NHe⁷⁺ at a bond length of 0.18: a lower bound from the local energy of a Jastrow function, built term by term from a shortlist

Two electrons move around these fixed nuclei, with positions (x, y, z) in bohr:
  1: charge 7 at (0, 0, −0.004)
  2: charge 2 at (0, 0, 0.176)
E is the ground-state energy. In atomic units, without the constant repulsion between the nuclei, H = −∇²/2 + V, where ∇ acts on the coordinates of both electrons, u is the distance between them, and V is 1/u plus the sum over electrons and nuclei of −(charge)/(distance). Write Δ for ∇².
A variational calculation with many Gaussians gives −63.810, a little above E (computed). The task is to prove a lower bound without a basis set.

Terms that are alike share a coefficient, and are written as sums:
  Σ is over all the nuclei
  Σ_A is over nucleus 1
  Σ_B is over nucleus 2
  Σ_K is over the pair (1, 2), 0.18 apart
Inside a sum, a is an electron's distance from the first nucleus and b from the second. So |∇a| = 1 and Δa = 2/a, and c = ∇a·∇b is the cosine of the angle between the directions to the two nuclei. Also r² = x² + y² + z². A term for one electron stands for its sum over both.
Terms for both electrons depend on u and, inside a sum, on the electrons' distances a₁ and a₂ from the nucleus, on Hylleraas's coordinates s = a₁ + a₂ and t = a₁ − a₂, and on the scalar product h of their positions measured from it. In those terms p = a₁a₂, and c is instead h/p, the cosine of the angle between the electrons. Then
  |∇s|² = 2, |∇t|² = 2, |∇u|² = 2, |∇h|² = (s² + t²)/2, ∇s·∇t = 0, ∇s·∇u = s(1 − c)/u, ∇s·∇h = sc, ∇t·∇u = t(1 + c)/u, ∇t·∇h = −tc, ∇u·∇h = −u, Δs = 2s/p, Δt = −2t/p, Δu = 4/u, Δh = 0.

The local energy of φ = exp(−S) is
  W = Hφ/φ = V + ΔS/2 − |∇S|²/2.
For any state ψ, integration by parts gives ⟨ψ|H − W|ψ⟩ = ∫|∇ψ − ψ∇φ/φ|²/2 ≥ 0, so E ≥ inf W (Barta's inequality). Here S must be finite inside the region. It may have cusps, but no kink across a surface, which would add a delta function to W. W is concave in the coefficients of S, so optimizing them is a convex problem with one constraint for each configuration, and only a few constraints are active. Adding a multiple of f to S changes W at the rate Δf/2 − ∇S·∇f. It can raise the best bound by at most its coefficient times the sum of these rates, weighted by the active constraints' Lagrange multipliers. Limits are for ε → 0⁺. Where W diverges, the constraint is that its leading coefficient is not negative, and the rates are those of that coefficient. The rates use the printed coefficients. Multipliers and optimized values are only computed. The multipliers add up to 1, apart from those where W diverges, and negligible ones are left out. “Proved” means that W ≥ the bound was verified for all configurations by interval arithmetic on boxes, with 1/r as a coordinate far away, and with each pole bounded through its coefficient. In six dimensions that is costly, so only the last S is proved. To keep it affordable, the optimization holds the coefficient of each pole at a nucleus above 0.084, and that of 1/u above 0.15. The proved bound is rounded down, and the gaps and the final percentage come from the printed energies.

Start with S = α Σ_A(a) + β Σ_B(a), a product of orbitals on all the nuclei. W's poles at the nuclei must not be negative, so α ≥ 7 and β ≥ 2. But far away all the ∇a are parallel, so |∇S|² tends to at least 162, and the best bound is only −81. S needs each cusp only near its own nucleus.

The first new term comes from a scan of logarithms and reciprocals of sums over the nuclei, with constants sized from the charges and the variational calculation. Every candidate in turn is added, with all the coefficients roughly optimized, and one is picked by how much of the gap to the computed E it closes, with a penalty for its length. The other candidates shown are sampled afterwards, favouring those that gain, but leaving out any that beat it or nearly tie.

Round 1. About 50 candidates are tried for a term γf, including these:
  f = ln(2 Σ_A(exp(−8a)) + Σ_B(exp(−8a))).
  f = ln(5 Σ_A(exp(−4a)) + Σ_B(exp(−4a))).
  f = 1/Σ(1/(1 + a)), for which, with m for the sum, ∇m = Σ((−1/(1 + a)²)∇a), Δm = Σ(2/(1 + a)³ − 2/(a(1 + a)²)) and Δf = 2|∇m|²/m³ − Δm/m².
  f = ln(Σ(exp(−8a))), for which, with m for the sum, ∇m = Σ((−8 exp(−8a))∇a), Δm = Σ((64 − 16/a) exp(−8a)) and Δf = Δm/m − |∇m|²/m².
With all the coefficients optimized again:
  f | best γ | bound
  ln(2 Σ_A(exp(−8a)) + Σ_B(exp(−8a))) | −0.27 | −66.8
  ln(5 Σ_A(exp(−4a)) + Σ_B(exp(−4a))) | −1.6 | −66.5
  1/Σ(1/(1 + a)) | 17 | −67.2
  ln(Σ(exp(−8a))) | −0.25 | −66.9
Keep ln(5 Σ_A(exp(−4a)) + Σ_B(exp(−4a))), so that S = α Σ_A(a) + β Σ_B(a) + γ ln(5 Σ_A(exp(−4a)) + Σ_B(exp(−4a))).
Refined further, the optimum has γ ≈ −1.61, β ≈ 0.211 and α ≈ 1.22, and before rounding gives inf W ≈ −66.47 (computed), which leaves a gap of 2.7 to the computed E.
At the optimum, the active constraints are:
  (1) electron 1 at (0.18, 0, 0.08), 0.20 from nuclei 1 and 2; electron 2 at (−0.18, 0, 0.09), 0.20 from nuclei 1 and 2; u ≈ 0.36: multiplier 1
  (2) electron 1 at (ε, 0, −0.004), on nucleus 1; electron 2 at (0.7, 0, 0.68), 0.86 from nucleus 2; u ≈ 0.98: εW → α − 3.65γ − 7 (to three digits), multiplier 4.8
  (3) electron 1 at (ε, 0, 0.176), on nucleus 2; electron 2 at (0.9, 0, 0.29), 0.91 from nucleus 2; u ≈ 0.91: εW → β − 1.16γ − 2 (to three digits), multiplier 0.58

Later terms often gain nothing until others are there, so a larger search, which is not shown, first makes a shortlist. From about 240 simple terms, sized in the same way, it adds many to S, picking each to reduce the mean square of W's shortfall below a goal near the computed E. It then drops the least useful of them until eight are left, and repeats the adding and dropping twice more.
The later rounds go back to the S of round 1, and only decide in what order to add these terms, and when to stop. Each optimizes roughly with every unused one, then fully with the three that look best, and keeps the best of those. Their pairs are tried too, and the best pair is kept instead if it does clearly better and none of the three gains much alone. Only then are the pairs shown, without near-ties. A few other terms are drawn at random for comparison. They are never kept, and are left out if they nearly tie with the best of the three, or beat it.

Round 2. The shortlist has eight candidates for a term δf, and these look best:
  f = ln(0.5 + u), Δf = 4/(u(0.5 + u)) − 2/(0.5 + u)².
  f = Σ_K(1/(0.005 + ab)), Δf = Σ_K(−2a/(b(0.005 + ab)²) − 2b/(a(0.005 + ab)²) − 2c/(0.005 + ab)² + 2a²/(0.005 + ab)³ + 2b²/(0.005 + ab)³ + 4abc/(0.005 + ab)³).
  f = Σ_K(ab/(0.5 + a + b)), Δf = Σ_K(2a/(b(0.5 + a + b)) + 2b/(a(0.5 + a + b)) + 2c/(0.5 + a + b) − 2a(2 + c)/(0.5 + a + b)² − 2b(2 + c)/(0.5 + a + b)² + 4ab(1 + c)/(0.5 + a + b)³).
Others, for comparison:
  f = Σ_A(h/(1 + s)), Δf = Σ_A(−2hs/(p(1 + s)²) − 2sc/(1 + s)² + 4h/(1 + s)³).
  f = z²/(0.02 + r²), Δf = 2/(0.02 + r²) − 14z²/(0.02 + r²)² + 8r²z²/(0.02 + r²)³.
With all the coefficients optimized again:
  f | rates at (1), (2), (3) | weighted sum | best δ | bound
  ln(0.5 + u) | −11, 0, 0 | −11 | −0.091 | −65.92
  Σ_K(1/(0.005 + ab)) | 2700, −7200, −7200 | −36000 | −0.0000072 | −66.30
  Σ_K(ab/(0.5 + a + b)) | −0.82, 0.26, 0.26 | 0.58 | 0.26 | −66.32
  Σ_A(h/(1 + s)) | 1.6, 0, 0 | 1.6 | 0.065 | −66.37
  z²/(0.02 + r²) | 14, 0, 0 | 14 | 0.0046 | −66.43
Keep ln(0.5 + u), so that S = α Σ_A(a) + β Σ_B(a) + γ ln(5 Σ_A(exp(−4a)) + Σ_B(exp(−4a))) + δ ln(0.5 + u).
Refined further, the optimum has δ ≈ −0.0878, γ ≈ −1.65, β ≈ 0.163 and α ≈ 1.07, and before rounding gives inf W ≈ −65.92 (computed), which leaves a gap of 2.1.
At the optimum, the active constraints are:
  (1) electron 1 at (0.09, 0, 0.08), 0.12 from nucleus 1; electron 2 at (1.2, 0, 0.81), 1.4 from nucleus 2; u ≈ 1.3: multiplier 1
  (2) electron 1 at (ε, 0, −0.004), on nucleus 1; electron 2 at (0.11, 0, 0.21), 0.12 from nucleus 2; u ≈ 0.24: εW → α − 3.65γ − 7 (to three digits), multiplier 5.6
  (3) electron 1 at (ε, 0, 0.176), on nucleus 2; electron 2 at (0.6, 0, 2), 1.9 from nucleus 2; u ≈ 1.9: εW → β − 1.16γ − 2 (to three digits), multiplier 0.95

Round 3. The shortlist has seven candidates for a term ηf, and these look best:
  f = Σ_A(ln(0.5 + a)), Δf = Σ_A(2/(a(0.5 + a)) − 1/(0.5 + a)²).
  f = Σ_K(ab/(0.5 + a + b)).
  f = Σ(t²/(1 + s)), Δf = Σ(4/(1 + s) − 4t²/(p(1 + s)) − 2st²/(p(1 + s)²) + 4t²/(1 + s)³).
Others, for comparison:
  f = Σ_A(h/(0.2 + s)), Δf = Σ_A(−2hs/(p(0.2 + s)²) − 2sc/(0.2 + s)² + 4h/(0.2 + s)³).
  f = ln(Σ(1/(1 + a)²)), for which, with m for the sum, ∇m = Σ((−2/(1 + a)³)∇a), Δm = Σ(6/(1 + a)⁴ − 4/(a(1 + a)³)) and Δf = Δm/m − |∇m|²/m².
With all the coefficients optimized again:
  f | rates at (1), (2), (3) | weighted sum | best η | bound
  Σ_A(ln(0.5 + a)) | −2.7, 2.0, 0 | 8.5 | 0.19 | −65.45
  Σ_K(ab/(0.5 + a + b)) | −2.7, 0.26, 0.26 | −1.0 | −0.58 | −65.64
  Σ(t²/(1 + s)) | −18, −0.43, −1.7 | −22 | −0.078 | −65.54
  Σ_A(h/(0.2 + s)) | −6.2, 0, 0 | −6.2 | no gain (meaning under about 1% of what is left to gain)
  ln(Σ(1/(1 + a)²)) | 0.73, −1.2, −1.2 | −7.1 | −0.13 | −65.60
Keep Σ_A(ln(0.5 + a)), so that S = α Σ_A(a) + β Σ_B(a) + γ ln(5 Σ_A(exp(−4a)) + Σ_B(exp(−4a))) + δ ln(0.5 + u) + η Σ_A(ln(0.5 + a)).
Refined further, the optimum has η ≈ 0.178, δ ≈ −0.102, γ ≈ −1.57, β ≈ 0.257 and α ≈ 1.02, and before rounding gives inf W ≈ −65.45 (computed), which leaves a gap of 1.6.
At the optimum, the active constraints are:
  (1) electron 1 at (0.08, 0, 0.01), 0.081 from nucleus 1; electron 2 at (0.31, 0, 0.23), 0.31 from nucleus 2; u ≈ 0.32: multiplier 0.52
  (2) electron 1 at (0.084, 0, −0.009), 0.084 from nucleus 1; electron 2 at (0.102, 0, 0.265), 0.14 from nucleus 2; u ≈ 0.27: multiplier 0.36
  (3) electron 1 at (0.14, 0, 0.02), 0.14 from nucleus 1; electron 2 at (−0.14, 0, 0.16), 0.14 from nucleus 2; u ≈ 0.31: multiplier 0.12

Round 4. The shortlist has six candidates for a term ζf, and these look best:
  f = Σ_A(t²/((0.5 + s)(0.5 + u))).
  f = Σ_K(ab/(0.5 + a + b)).
  f = Σ_A(t²u/(0.2 + s)³), Δf = Σ_A(4t²(2 + c)/(u(0.2 + s)³) + 4u/(0.2 + s)³ − 4t²u/(p(0.2 + s)³) + 6st²(c − 1)/(u(0.2 + s)⁴) − 6st²u/(p(0.2 + s)⁴) + 24t²u/(0.2 + s)⁵).
Others, for comparison:
  f = Σ_B(t²/((0.5 + s)²(0.5 + u))).
  f = Σ_A(h/(1 + s)).
  f = Σ_B(a²/(0.05 + a)), Δf = Σ_B(6/(0.05 + a) − 6a/(0.05 + a)² + 2a²/(0.05 + a)³).
With all the coefficients optimized again:
  f | rates at (1), (2), (3) | weighted sum | best ζ | bound
  Σ_A(t²/((0.5 + s)(0.5 + u))) | −7.0, −2.5, 2.5 | −4.2 | −0.12 | −65.21
  Σ_K(ab/(0.5 + a + b)) | −0.519, 1.04, 0.224 | 0.13 | 0.67 | −65.37
  Σ_A(t²u/(0.2 + s)³) | 3.1, 0.86, 3.1 | 2.3 | 0.031 | −65.40
  Σ_B(t²/((0.5 + s)²(0.5 + u))) | 0.38, 3.9, 3.1 | 2.0 | no gain
  Σ_A(h/(1 + s)) | −2.2, −0.57, 1.3 | −1.2 | −0.20 | −65.28
  Σ_B(a²/(0.05 + a)) | −0.99, 1.7, 2.7 | 0.42 | no gain
Keep Σ_A(t²/((0.5 + s)(0.5 + u))), so that S = α Σ_A(a) + β Σ_B(a) + γ ln(5 Σ_A(exp(−4a)) + Σ_B(exp(−4a))) + δ ln(0.5 + u) + η Σ_A(ln(0.5 + a)) + ζ Σ_A(t²/((0.5 + s)(0.5 + u))).
Refined further, the optimum has ζ ≈ −0.114, η ≈ 0.0991, δ ≈ −0.139, γ ≈ −1.59, β ≈ 0.276 and α ≈ 1.08, and before rounding gives inf W ≈ −65.21 (computed), which leaves a gap of 1.4.
At the optimum, the active constraints are:
  (1) electron 1 at (0.108, 0, 0), 0.11 from nucleus 1; electron 2 at (0.178, 0, 0.232), 0.19 from nucleus 2; u ≈ 0.24: multiplier 0.772
  (2) electron 1 at (−0.16, 0, 0.09), 0.18 from nucleus 2; electron 2 at (0.16, 0, 0.09), 0.18 from nucleus 2; u ≈ 0.32: multiplier 0.22
  (3) electron 1 at (0.11, 0, 0.02), 0.11 from nucleus 1; electron 2 at (0.31, 0, 0.2), 0.31 from nucleus 2; u ≈ 0.27: multiplier 0.008
  (4) electron 1 at (ε, 0, −0.004), on nucleus 1; electron 2 at (0.9/ε, 0, −0.5/ε), far away: εW → α − 3.65γ + 2η − 7 (to three digits), multiplier 2.4

Round 5. The shortlist has five candidates for a term κf, and these look best:
  f = Σ_A(t²u/(0.2 + s)³).
  f = ln(Σ(1/(0.1 + a²))), for which, with m for the sum, ∇m = Σ((−2a/(0.1 + a²)²)∇a), Δm = Σ(8a²/(0.1 + a²)³ − 6/(0.1 + a²)²) and Δf = Δm/m − |∇m|²/m².
  f = Σ_K(ab/(0.5 + a + b)).
Others, for comparison:
  f = Σ_K(a/(0.5 + b)), Δf = Σ_K(2/(a(0.5 + b)) − 2a/(b(0.5 + b)²) − 2c/(0.5 + b)² + 2a/(0.5 + b)³).
  f = Σ_A(u²/(0.2 + s)²), Δf = Σ_A(12/(0.2 + s)² − 8s(1 − c)/(0.2 + s)³ − 4su²/(p(0.2 + s)³) + 12u²/(0.2 + s)⁴).
  f = Σ_K(ab/(0.05 + a + b)), Δf = Σ_K(2a/(b(0.05 + a + b)) + 2b/(a(0.05 + a + b)) + 2c/(0.05 + a + b) − 2a(2 + c)/(0.05 + a + b)² − 2b(2 + c)/(0.05 + a + b)² + 4ab(1 + c)/(0.05 + a + b)³).
With all the coefficients optimized again:
  f | rates at (1), (2), (3), (4) | weighted sum | best κ | bound
  Σ_A(t²u/(0.2 + s)³) | 3.8, 3.4, 5.5, 0 | 3.7 | 0.061 | −65.02
  ln(Σ(1/(0.1 + a²))) | −1.7, −3.5, 5.7, 0 | −2.0 | −0.025 | −65.17
  Σ_K(ab/(0.5 + a + b)) | −0.22, −0.21, −1.2, 0.26 | 0.40 | 1.1 | −64.81
  Σ_K(a/(0.5 + b)) | −4.0, −6.7, −3.1, 1.5 | −0.99 | −0.43 | −64.87
  Σ_A(u²/(0.2 + s)²) | 11, −10, 15, 0 | 6.4 | 0.024 | −65.10
  Σ_K(ab/(0.05 + a + b)) | −1.3, −1.4, −2.3, 0.78 | 0.54 | 0.11 | −65.18
Keep Σ_K(ab/(0.5 + a + b)), so that S = α Σ_A(a) + β Σ_B(a) + γ ln(5 Σ_A(exp(−4a)) + Σ_B(exp(−4a))) + δ ln(0.5 + u) + η Σ_A(ln(0.5 + a)) + ζ Σ_A(t²/((0.5 + s)(0.5 + u))) + κ Σ_K(ab/(0.5 + a + b)).
Refined further, the optimum has κ ≈ 1.11, ζ ≈ −0.184, η ≈ 0.217, δ ≈ −0.145, γ ≈ −1.26, β ≈ 0.328 and α ≈ 1.78, and before rounding gives inf W ≈ −64.81 (computed), which leaves a gap of 1.0.
At the optimum, the active constraints are:
  (1) electron 1 at (0.113, 0, 0.009), 0.11 from nucleus 1; electron 2 at (0.393, 0, −0.053), 0.40 from nucleus 1; u ≈ 0.29: multiplier 0.47
  (2) electron 1 at (0.1, 0, 0.08), 0.13 from nucleus 1; electron 2 at (0.04, 0, −0.15), 0.15 from nucleus 1; u ≈ 0.24: multiplier 0.37
  (3) electron 1 at (−0.12, 0, 0.04), 0.13 from nucleus 1; electron 2 at (0.12, 0, 0.04), 0.13 from nucleus 1; u ≈ 0.24: multiplier 0.13
  (4) electron 1 at (0.05, 0.02, 0.03), 0.064 from nucleus 1; electron 2 at (0.9/ε, 0, 0.4/ε), far away: multiplier 0.03
  (5) electron 1 at (ε, 0, −0.004), on nucleus 1; electron 2 at (0.6/ε, 0, −0.8/ε), far away: εW → α − 3.65γ + 2η + 0.265κ − 7 (to three digits), multiplier 1.6
  (6) electron 1 at (ε, 0, 0.176), on nucleus 2; electron 2 at (0.5, 0, 1.41), 1.3 from nucleus 2; u ≈ 1.3: εW → β − 1.16γ + 0.265κ − 2 (to three digits), multiplier 1.4

Round 6. The shortlist has four candidates for a term νf, and these look best:
  f = Σ_K(1/(0.005 + ab)).
  f = Σ(t²/(1 + s)).
  f = Σ_A(t²u/(0.2 + s)³).
Others, for comparison:
  f = Σ(h²/(0.3 + s)⁴), Δf = Σ((s² + t²)/(0.3 + s)⁴ − 8h²s/(p(0.3 + s)⁵) − 16hsc/(0.3 + s)⁵ + 40h²/(0.3 + s)⁶).
  f = 1/(1/200 + r²), Δf = 8r²/(1/200 + r²)³ − 6/(1/200 + r²)².
With all the coefficients optimized again:
  f | rates at (1), (2), (3), (4), (5), (6) | weighted sum | best ν | bound
  Σ_K(1/(0.005 + ab)) | 2600, 2900, 3900, −110, −7200, −7200 | −19000 | −0.0000036 | −64.77
  Σ(t²/(1 + s)) | −1.1, 0.35, 3.1, −63, −3.0, −1.5 | −8.8 | no gain
  Σ_A(t²u/(0.2 + s)³) | 5.9, 4.1, 5.1, 0, 0, 0 | 5.0 | 0.074 | −64.56
  Σ(h²/(0.3 + s)⁴) | −1.3, 0.24, 0.081, 0, 0, 0 | −0.51 | −0.10 | −64.78
  1/(1/200 + r²) | 5300, 7000, 8200, −5900, 0, 0 | 6000 | 0.000042 | −64.70
Keep Σ_A(t²u/(0.2 + s)³), so that S = α Σ_A(a) + β Σ_B(a) + γ ln(5 Σ_A(exp(−4a)) + Σ_B(exp(−4a))) + δ ln(0.5 + u) + η Σ_A(ln(0.5 + a)) + ζ Σ_A(t²/((0.5 + s)(0.5 + u))) + κ Σ_K(ab/(0.5 + a + b)) + ν Σ_A(t²u/(0.2 + s)³).
Refined further, the optimum has ν ≈ 0.0742, κ ≈ 1.06, ζ ≈ −0.183, η ≈ 0.239, δ ≈ −0.16, γ ≈ −1.25, β ≈ 0.343 and α ≈ 1.76, and before rounding gives inf W ≈ −64.56 (computed), which leaves a gap of 0.75.
At the optimum, the active constraints are:
  (1) electron 1 at (0.1, 0, 0.05), 0.11 from nucleus 1; electron 2 at (0.15, 0, −0.17), 0.22 from nucleus 1; u ≈ 0.23: multiplier 0.64
  (2) electron 1 at (0.11, 0, −0.01), 0.11 from nucleus 1; electron 2 at (0.12, 0, 0.23), 0.13 from nucleus 2; u ≈ 0.24: multiplier 0.26
  (3) electron 1 at (−0.08, 0, 0.01), 0.081 from nucleus 1; electron 2 at (1.9, 0, −0.2), 1.9 from nuclei 1 and 2; u ≈ 2.0: multiplier 0.1
  (4) electron 1 at (ε, 0, −0.004), on nucleus 1; electron 2 at (0.9/ε, 0, −0.5/ε), far away: εW → α − 3.65γ + 2η + 0.265κ − 7 (to three digits), multiplier 0.86
  (5) electron 1 at (ε, 0, 0.176), on nucleus 2; electron 2 at (0.96, 0, 0.8), 1.1 from nucleus 2; u ≈ 1.1: εW → β − 1.16γ + 0.265κ − 2 (to three digits), multiplier 0.85
  (6) electron 1 at (ε, 0, −0.004), on nucleus 1; electron 2 at (0.25, 0, 0.23), 0.26 from nucleus 2; u ≈ 0.34: εW → α − 3.65γ + 2η − 1.16ζ + 0.265κ − 2.86ν − 7 (to three digits), multiplier 0.51

Round 7. The shortlist has three candidates for a term τf:
  f = Σ_K(1/(0.005 + ab)).
  f = ln(Σ(1/(0.1 + a²))).
  f = Σ(t²/(1 + s)).
Others, for comparison:
  f = Σ_K(1/(0.05 + ab)), Δf = Σ_K(−2a/(b(0.05 + ab)²) − 2b/(a(0.05 + ab)²) − 2c/(0.05 + ab)² + 2a²/(0.05 + ab)³ + 2b²/(0.05 + ab)³ + 4abc/(0.05 + ab)³).
  f = Σ(t²u/(0.3 + s)³), Δf = Σ(4t²(2 + c)/(u(0.3 + s)³) + 4u/(0.3 + s)³ − 4t²u/(p(0.3 + s)³) + 6st²(c − 1)/(u(0.3 + s)⁴) − 6st²u/(p(0.3 + s)⁴) + 24t²u/(0.3 + s)⁵).
  f = Σ_A(u²/(1 + s)²), Δf = Σ_A(12/(1 + s)² − 8s(1 − c)/(1 + s)³ − 4su²/(p(1 + s)³) + 12u²/(1 + s)⁴).
With all the coefficients optimized again:
  f | rates at (1), (2), (3), (4), (5), (6) | weighted sum | best τ | bound
  Σ_K(1/(0.005 + ab)) | 2500, 4300, 2500, −7200, −7200, −7200 | −13000 | −0.0000027 | −64.54
  ln(Σ(1/(0.1 + a²))) | −1.0, −7.0, −5.3, 0, 0, 0 | −3.0 | −0.0056 | −64.55
  Σ(t²/(1 + s)) | −0.31, 1.7, −22, −3.0, −1.4, −0.58 | −6.0 | −0.049 | −64.51
  Σ_K(1/(0.05 + ab)) | 160, 180, −160, −72, −72, −72 | −27 | no gain
  Σ(t²u/(0.3 + s)³) | 2.7, 3.6, −13, 0, −1.9, −1.6 | −1.1 | no gain
  Σ_A(u²/(1 + s)²) | 1.2, 1.3, −5.6, 0, 0, −0.097 | 0.50 | 0.058 | −64.54
Some pairs, as τf + ξg:
  f | g | best τ, ξ | bound
  Σ_K(1/(0.005 + ab)) | ln(Σ(1/(0.1 + a²))) | −0.000019, −0.078 | −64.36
  Σ(t²/(1 + s)) | ln(Σ(1/(0.1 + a²))) | −0.068, −0.0082 | −64.50
  Σ(t²/(1 + s)) | Σ_K(1/(0.005 + ab)) | −0.049, −0.0000067 | −64.47
Keep Σ_K(1/(0.005 + ab)) and ln(Σ(1/(0.1 + a²))), so that S = α Σ_A(a) + β Σ_B(a) + γ ln(5 Σ_A(exp(−4a)) + Σ_B(exp(−4a))) + δ ln(0.5 + u) + η Σ_A(ln(0.5 + a)) + ζ Σ_A(t²/((0.5 + s)(0.5 + u))) + κ Σ_K(ab/(0.5 + a + b)) + ν Σ_A(t²u/(0.2 + s)³) + τ Σ_K(1/(0.005 + ab)) + ξ ln(Σ(1/(0.1 + a²))).
Refined further, the optimum has ξ ≈ −0.0756, τ ≈ −0.0000186, ν ≈ 0.0731, κ ≈ 0.952, ζ ≈ −0.24, η ≈ 0.224, δ ≈ −0.161, γ ≈ −1.28, β ≈ 0.244 and α ≈ 1.58, and before rounding gives inf W ≈ −64.36 (computed), which leaves a gap of 0.55.
At the optimum, the active constraints are:
  (1) electron 1 at (0.107, 0, 0.054), 0.12 from nucleus 1; electron 2 at (0.202, 0, −0.158), 0.25 from nucleus 1; u ≈ 0.23: multiplier 0.77
  (2) electron 1 at (−0.05, 0, −0.02), 0.052 from nucleus 1; electron 2 at (0.36, 0, 0.09), 0.37 from nuclei 1 and 2; u ≈ 0.42: multiplier 0.11
  (3) electron 1 at (0.04, 0, 0.19), 0.042 from nucleus 2; electron 2 at (0.19, 0, −0.01), 0.19 from nucleus 1; u ≈ 0.25: multiplier 0.07
  (4) electron 1 at (0.008, 0, −0.022), 0.020 from nucleus 1; electron 2 at (−0.1/ε, 0, 1/ε), far away: multiplier 0.03
  (5) electron 1 at (0.044, 0, 0.18), 0.044 from nucleus 2; electron 2 at (0.133, 0, −0.01), 0.13 from nucleus 1; u ≈ 0.21: multiplier 0.02
  (6) electron 1 at (ε, 0, −0.004), on nucleus 1; electron 2 at (0.6/ε, 0, −0.8/ε), far away: εW → α − 3.65γ + 2η + 0.265κ − 7200τ − 7 (to three digits), multiplier 0.022

Round 8. The shortlist has one candidate for a term θf:
  f = Σ(t²/(1 + s)).
With all the coefficients optimized again:
  f | rates at (1), (2), (3), (4), (5), (6) | weighted sum | best θ | bound
  Σ(t²/(1 + s)) | −0.42, −5.9, −4.5, −140, −3.0, −3.0 | −5.6 | −0.049 | −64.26
Keep Σ(t²/(1 + s)), so that S = α Σ_A(a) + β Σ_B(a) + γ ln(5 Σ_A(exp(−4a)) + Σ_B(exp(−4a))) + δ ln(0.5 + u) + η Σ_A(ln(0.5 + a)) + ζ Σ_A(t²/((0.5 + s)(0.5 + u))) + κ Σ_K(ab/(0.5 + a + b)) + ν Σ_A(t²u/(0.2 + s)³) + τ Σ_K(1/(0.005 + ab)) + ξ ln(Σ(1/(0.1 + a²))) + θ Σ(t²/(1 + s)).
Refined further, the optimum has θ ≈ −0.0493, ξ ≈ −0.0611, τ ≈ −0.0000208, ν ≈ 0.075, κ ≈ 1.08, ζ ≈ −0.238, η ≈ 0.146, δ ≈ −0.16, γ ≈ −1.23, β ≈ 0.265 and α ≈ 1.86, and before rounding gives inf W ≈ −64.26 (computed), which leaves a gap of 0.45.

With the coefficients rounded one at a time, optimizing the rest again, and with room left for the interval arithmetic,
  S = 1.87 Σ_A(a) + 0.26 Σ_B(a) − 1.234 ln(5 Σ_A(exp(−4a)) + Σ_B(exp(−4a))) − 0.163 ln(0.5 + u) + 0.14 Σ_A(ln(0.5 + a)) − 0.24 Σ_A(t²/((0.5 + s)(0.5 + u))) + 1.1 Σ_K(ab/(0.5 + a + b)) + 0.08 Σ_A(t²u/(0.2 + s)³) − 0.00002 Σ_K(1/(0.005 + ab)) − 0.06 ln(Σ(1/(0.1 + a²))) − 0.05 Σ(t²/(1 + s))
is proved to give E ≥ −64.3. Without the electrons' repulsion the energy would be −68.44 (computed), so the bound recovers about 89% of what the repulsion adds.